Temple and Schur bounds for V₅ as a 5-site fragment of the triangular lattice

Sites 1, 2, 3, 4 are V⁴⁺ (s = 1/2); site 5 is V³⁺ (s = 1). H = Σ J Sᵢ·Sⱼ over 5 bonds (model values, cm⁻¹):
J = 60 on 4–5
J = 20 on 1–3, 3–4
J = 15 on 1–4, 2–3
Bound E(S), the lowest energy of total spin S, and find the ground state's spin.

Bounds are rounded outwards (lower ones down, upper ones up), and the squared elements w and the terms of Schur's sum are rounded up. Errors and differences come from the printed numbers.

With S(…) summing spins, H is H₀ = 15 S(1,2)·S₃ + 60 S₄·S₅ plus V = 5 S₁·S₃ + 15 S₁·S₄ + 20 S₃·S₄. If S(1,2), S(1,2,3) and S(4,5) have spins a, b and c, H₀ has Kambe's levels ε = −7.5 a(a+1) + 7.5 b(b+1) + 30 c(c+1) − 88.125. Piece by piece,
  2.5 S(1,3,4)² ≥ 2.5×(1/2)×(3/2) = 1.875
  10 S₄·S(1,3) ≥ −10×(1/2)×(1 + 1) = −10
  5 S₃·S₄ ≥ −5×(1/2)×(1/2 + 1) = −3.75
Pairs in several pieces get their full J: 10 + 5 = 15 on 1–4; 10 + 2×5 = 20 on 3–4. Subtract the squares' s(s+1) terms, 7.5×0.75 = 5.625. So V ≥ 1.875 − 10 − 3.75 − 5.625 = −17.5.

By Weyl, a sector's nth level is at least its nth ε − 17.5; ρ is this bound for n = 2. Its first Kambe state has ⟨H⟩ = η ≥ E, where each bond of V adds J × projection factors × the dot product of the groups it joins. V's squared elements w to other states follow from 6j symbols, and only nonzero ones are listed. Temple gives E ≥ η − Σw/(ρ − η) if η < ρ. The Schur complement gives E ≥ L if L < ρ and Σ w/(ε − 17.5 − L) ≤ η − L.

S = 1, 6 multiplets: (a, b, c) = (1, 1/2, 1/2) at ε = −75, (0, 1/2, 1/2) at −60, (1, 3/2, 1/2) at −52.5, (1, 1/2, 3/2) at 15, …
  η = −75 + 5×(1/2)×(−1) + 15×(2/3)×(−1/3)×(1/4) + 20×(−1/3)×(−1/3)×(1/4) = −700/9, between −77.77778 and −77.77777, and ρ = −77.5.
  To (0, 1/2, 1/2) at −60: w = (9×5 − 15)²×1/432 < 2.0834
  To (1, 3/2, 1/2) at −52.5: w = (15 − 2×20)²×1/162 < 3.8581
  To (1, 1/2, 3/2) at 15: w = (2×15 − 20)²×2/81 < 2.4692
  To (0, 1/2, 3/2) at 30: w = 15²×2/27 < 16.667
  To (1, 3/2, 3/2) at 37.5: w = (15 − 2×20)²×5/162 < 19.291
  Temple: E ≥ −77.77778 − 44.3687/0.27777 ≥ −237.510, worse than Weyl's −92.5.
  Schur: L = −79.586 works, as 2.0834/2.086 + 3.8581/9.586 + 2.4692/77.086 + 16.667/92.086 + 19.291/99.586 ≤ 0.99876 + 0.40248 + 0.03204 + 0.181 + 0.19372 = 1.808 ≤ 1.80822.

S = 0, 3 multiplets: (a, b, c) = (1, 1/2, 1/2) at ε = −75, (0, 1/2, 1/2) at −60, (1, 3/2, 3/2) at 37.5.
  η = −75 + 5×(1/2)×(−1) + 15×(2/3)×(−1/3)×(−3/4) + 20×(−1/3)×(−1/3)×(−3/4) = −230/3, between −76.6667 and −76.6666, and ρ = −77.5.
  To (0, 1/2, 1/2) at −60: w = (3×5 + 15)²×1/48 = 18.75
  To (1, 3/2, 3/2) at 37.5: w = (15 − 2×20)²×1/18 < 34.73
  Temple fails, as η ≥ ρ.
  Schur: L = −81.592 works, as 18.75/4.092 + 34.73/101.592 ≤ 4.5822 + 0.3419 = 4.9241 ≤ 4.9253.

Diagonalization certifies −78.3286 ≤ E(1) ≤ −78.3285. Errors from that upper end, relative to η − E ≈ −77.77777 + 78.3285 = 0.55073, with Schur and Ritz keeping the lowest Kambe states exactly:
  Weyl: ≥ −92.5 (2573%)
  Temple: ≥ −237.510 (28904%)
  1 state: ≥ −79.586 (228%), ≤ −77.77777 (100%)
  2 states: ≥ −78.640 (57%), ≤ −77.906 (77%)
  3 states: ≥ −78.376 (8.6%), ≤ −78.006 (59%)
  5 states: ≥ −78.345 (3.0%), ≤ −78.135 (35%)
Second-order perturbation theory, −77.77777 − 2.0834/15 − 3.8581/22.5 − 2.4692/90 − 16.667/105 − 19.291/112.5 ≈ −78.446, is too low by 21% of η − E.

For other spins Weyl gives E(2) ≥ −70 from (1, 3/2, 1/2), E(3) ≥ 20 from (1, 3/2, 3/2). That leaves S = 0 and 1 open. With every sector diagonalized, E(1) ≤ −78.3285 and any other spin has E ≥ −77.7149, so 1 is lowest, by at least 0.6136 cm⁻¹.